Effective mass along ∇x from the ground state's density, in a simple cubic lattice with space group P2₁3

In the infinite continuum, H = −∇² + (∇²√ρ)/√ρ has ground state √ρ, where

ρ = 1 + 0.08 C₁ + 0.1 C₂
C₁ = sin(x + y) + sin(x − y) + cyclic
C₂ = sin(2x + z) + sin(2x − z) + cyclic

For small k along ∇x the lowest band is φ|k|². Bound φ = m/m*, which is also a mean-field condensate's superfluid fraction at this density. “+ cyclic” adds the two images, under x → y → z → x, of all the terms before it in its sum.

Bounds are rounded outwards (lower ones down, upper ones up). Percentages come from the printed numbers.

For periodic u, the state √ρ exp(iκ(x + u)) has energy κ²J, where J = ⟨ρ|∇(x + u)|²⟩ is a mean over the cell. The best u is exact to order κ², so φ = min J. Subdividing the cell proves 0.3 ≤ ρ ≤ 1.7, so φ ≥ 0.3. By Cauchy–Schwarz, any conserved current also gives a lower bound. A uniform one gives φ ≥ 1/⟨1/ρ⟩ ≥ 0.94, and straight streamlines (Leggett) the mean of each line's harmonic mean, φ ≥ 0.96. At fixed x, ρ averages to 1, so no u(x) improves on φ ≤ 1.

Any u has a residual r = ∇·ρ∇(x + u), and correcting it would lower J by exactly ⟨r (−∇·ρ∇)⁻¹ r⟩. Replacing ρ there by its extremes puts the minimum between J − R/0.3 and J − R/1.7, where R = ⟨r (−∇²)⁻¹ r⟩. These 30 waves are needed, with −∇²f = tf:

wave | t | mean square
f₁ = cos x cos y | 2 | 1/4
f₂ = sin x sin z | 2 | 1/4
f₃ = cos 2x cos z | 5 | 1/4
f₄ = sin x sin 2y | 5 | 1/4
f₅ = sin y | 1 | 1/2
f₆ = cos y sin z | 2 | 1/4
f₇ = sin x cos y cos z | 3 | 1/8
f₈ = sin 2x | 4 | 1/2
f₉ = cos 2x sin y | 5 | 1/4
f₁₀ = cos x sin 2z | 5 | 1/4
f₁₁ = cos 2x cos y sin z | 6 | 1/8
f₁₂ = cos x sin 2y cos z | 6 | 1/8
f₁₃ = sin x sin y sin 2z | 6 | 1/8
f₁₄ = sin 2x cos 2y | 8 | 1/4
f₁₅ = sin 2x cos 2z | 8 | 1/4
f₁₆ = sin 2x sin 2y sin z | 9 | 1/8
f₁₇ = cos 2x sin y cos 2z | 9 | 1/8
f₁₈ = cos x cos 2y sin 2z | 9 | 1/8
f₁₉ = sin 3y | 9 | 1/2
f₂₀ = sin 3x cos y cos z | 11 | 1/8
f₂₁ = sin x cos 3y cos z | 11 | 1/8
f₂₂ = sin x cos y cos 3z | 11 | 1/8
f₂₃ = cos 3x sin 2z | 13 | 1/4
f₂₄ = cos 2x sin 3y | 13 | 1/4
f₂₅ = cos 3x sin 2y cos z | 14 | 1/8
f₂₆ = cos 2x cos y sin 3z | 14 | 1/8
f₂₇ = sin x sin 3y sin 2z | 14 | 1/8
f₂₈ = sin 4x | 16 | 1/2
f₂₉ = sin 4x cos 2z | 20 | 1/4
f₃₀ = sin 2x cos 4y | 20 | 1/4

∇x·∇C₁ = 2 f₁ − 2 f₂ and ∇x·∇C₂ = 4 f₃ − 2 f₄. So u = 0 has r = 0.16 f₁ − 0.16 f₂ + 0.4 f₃ − 0.2 f₄ and R = 0.16²×(1/4)/2 + 0.16²×(1/4)/2 + 0.4²×(1/4)/5 + 0.2²×(1/4)/5 ≈ 0.01640, giving 0.945 ≤ φ ≤ 0.991, which gains nothing from below. Next vary u in f₁, f₂, f₃ and f₄.

−∇·(C₁∇f₁) = f₆ + f₈ + 3 f₁₁ + 3 f₁₂ + 2 f₁₄
−∇·(C₂∇f₁) = −(1/2) f₅ + (1/2) f₉ + f₁₀ + 3 f₁₈ + (3/2) f₁₉ + 4 f₂₀ + (5/2) f₂₄
−∇·(C₁∇f₂) = f₆ + f₈ − 3 f₁₁ + 3 f₁₃ − 2 f₁₅
−∇·(C₂∇f₂) = (1/2) f₁₀ + 3 f₁₆ − 4 f₂₂ − (5/2) f₂₃
−∇·(C₁∇f₃) = −3 f₇ + 4 f₉ + 2 f₁₀ + 6 f₁₇ + 7 f₂₀ + 4 f₂₃
−∇·(C₂∇f₃) = 3 f₁₁ + 3 f₁₂ + 7 f₂₅ + 7 f₂₆ + 4 f₂₈ + 5 f₂₉
−∇·(C₁∇f₄) = f₅ + 3 f₇ − 2 f₉ + 6 f₁₆ + 3 f₁₉ − 7 f₂₁ − 4 f₂₄
−∇·(C₂∇f₄) = f₈ + 3 f₁₂ + 3 f₁₃ − 7 f₂₅ + 7 f₂₇ − 5 f₃₀

With coefficients c₁, c₂, c₃ and c₄, J = 1 − 0.08 c₁ + 0.08 c₂ − 0.2 c₃ + 0.1 c₄ + 0.5 c₁² + 0.5 c₂² + 1.25 c₃² + 1.25 c₄². Near its minimum, u = 0.08 f₁ − 0.08 f₂ + 0.08 f₃ − 0.04 f₄ has J ≈ 0.98360 and
r = 0.0072 f₅ + 0.0288 f₇ + 0.004 f₈ − 0.036 f₉ − 0.0168 f₁₀ − 0.0624 f₁₁ − 0.0312 f₁₂ + 0.0312 f₁₃ − 0.0128 f₁₄ − 0.0128 f₁₅ + 0.0432 f₁₆ − 0.0384 f₁₇ − 0.024 f₁₈ − 0.0024 f₁₉ − 0.0768 f₂₀ − 0.0224 f₂₁ − 0.032 f₂₂ − 0.0456 f₂₃ − 0.0328 f₂₄ − 0.084 f₂₅ − 0.056 f₂₆ + 0.028 f₂₇ − 0.032 f₂₈ − 0.04 f₂₉ − 0.02 f₃₀.
Then R ≈ 0.000628 (its largest parts being 13% from f₁₁, 11% from f₂₀ and 10% from f₉), so 0.9815 ≤ φ ≤ 0.9833. The best u has the symmetry of ∇x·∇ρ, and all such waves up to a cutoff give:

symmetrized waves in u | J ≤ | φ ≥ | φ ≤ | width/(1 − φ) | time
14 with t ≤ 5 | 0.9835 | 0.9817 | 0.9832 | 8.8% | 1 ms
31 with t ≤ 9 | 0.98327 | 0.98219 | 0.98308 | 5.2% | 5 ms
76 with t ≤ 17 | 0.98295 | 0.98276 | 0.98292 | 0.93% | 1 ms
173 with t ≤ 29 | 0.982886 | 0.982865 | 0.982882 | 0.099% | 7 ms
388 with t ≤ 51 | 0.98287804 | 0.98287699 | 0.98287786 | 0.0051% | 18 ms

So 1.01742041 ≤ m*/m ≤ 1.01742132. Second order in ρ − 1 gives 1 − 0.01640, which is provably too high, by about 4.2% of 1 − φ.

Changing the modulation gives:

ρ | second order | certified φ
1 + 0.04 C₁ + 0.05 C₂ | 0.9959 | [0.9958, 0.9959]
1 + 0.1 C₂ | 0.9900 | [0.9898, 0.9899]
1 + 0.08 C₁ | 0.9936 | [0.9935, 0.9936]